The best order of 5 unequal screened charges in a quartic well

5 classical particles move on the x axis: 1 of kind A (charge q = 2, trap energy 0.5x⁴), 2 of kind B (charge q = 6, trap energy 1.5x⁴) and 2 of kind C (charge q = 9, trap energy 2.25x⁴). A pair at distance r adds qq′ exp(−r)/r. Find the order in the ground state, and enclose its energy E₀.

Bounds, including the cost of other orders, are rounded outwards (lower ones down, upper ones up), and the closest rival's energy down and its slack up. Percentages come from the printed bounds.

In a fixed order each pair energy is convex in x′ − x, so it lies above its tangent at trial positions, a constant force qq′ e⁻ʳ(1 + r)/r². The particles then decouple. With G the net force on one from the others, minimizing qx⁴/4 − Gx gives E ≥ E_trial − Σ [qx⁴/4 − Gx + ¾(G⁴/q)^(1/3)] for that whole order. Take ACBCB at −2.2, −1.34, −0.28, 0.8, 1.86. For each later particle, a row gives the distance, the pair energy and the force on that particle.
A₁ | 0.86, 8.857, 19.156 | 1.92, 0.916, 1.394 | 3, 0.299, 0.398 | 4.06, 0.051, 0.064
C₂ | 1.06, 17.65, 34.3 | 2.14, 4.453, 6.534 | 3.2, 0.688, 0.903
B₃ | 1.08, 16.98, 32.702 | 2.14, 1.979, 2.904
C₄ | 1.06, 17.65, 34.3
particle | G | qx³ | slack
A₁ | −21.012 | −21.296 | 0.0014
C₂ | −22.581 | −21.655 | 0.0088
B₃ | 0.088 | −0.132 | 0.050
C₄ | 5.334 | 4.608 | 0.015
B₅ | 38.171 | 38.609 | 0.0015
The rows' pair energies sum to 10.123 + 22.791 + 18.959 + 17.65, and the trap adds 37.851. The minimum for ACBCB is therefore in [107.297, 107.374].

trial for ACBCB | lower | upper | gap/E₀
equal spacing 1 from −2.2, matched to the equilibrium | 102.1 | 109.3 | 6.7%
equilibrium rounded to 0.1 | 97.9 | 107.9 | 9.3%
equilibrium rounded to 0.01 | 107.297 | 107.374 | 0.072%
equilibrium rounded to 0.001 | 107.36947 | 107.37005 | 0.00054%

The closest rival, ACBBC, taken at −2.21, −1.36, −0.31, 0.63, 1.68, has the unbalanced forces −0.0064, −0.0651, 0.3085, 0.1455, −0.152, so it can't go below its energy less its slack, 107.782 − 0.083 = 107.699. Certifying all 16 orders (up to reflection) at their equilibria, in interval arithmetic, took 0.02 s.
rank | order | spacings | E, at least
1 | ACBCB | 0.86, 1.06, 1.08, 1.06 | 107.37002
2 | ACBBC | 0.85, 1.05, 0.94, 1.05 | 107.781
3 | ACCBB | 0.86, 1.20, 1.07, 0.93 | 107.942
4 | ABCCB | 0.73, 1.05, 1.23, 1.06 | 108.127
5 | ABCBC | 0.73, 1.04, 1.08, 1.06 | 108.369
6 | ABBCC | 0.72, 0.91, 1.08, 1.19 | 108.54
7 | BCACB | 1.05, 0.81, 0.81, 1.05 | 108.54
8 | BCABC | 1.04, 0.79, 0.68, 1.04 | 109.16
9 | BCBAC | 1.05, 1.06, 0.67, 0.78 | 109.41
10 | BACCB | 0.67, 0.78, 1.22, 1.06 | 109.50
11 | BBACC | 0.91, 0.68, 0.80, 1.18 | 109.65
12 | BBCAC | 0.92, 1.06, 0.80, 0.79 | 109.67
13 | BACBC | 0.67, 0.78, 1.07, 1.05 | 109.79
14 | CBABC | 1.03, 0.67, 0.67, 1.03 | 109.90
15 | CABBC | 0.77, 0.67, 0.92, 1.04 | 109.93
16 | BABCC | 0.66, 0.66, 1.06, 1.18 | 110.18
The first equilibrium's energy is at most 107.37003. So 107.37002 ≤ E₀ ≤ 107.37003, and the ground state is ACBCB. Any inequivalent order costs at least 0.41 more, about 0.38% of E₀.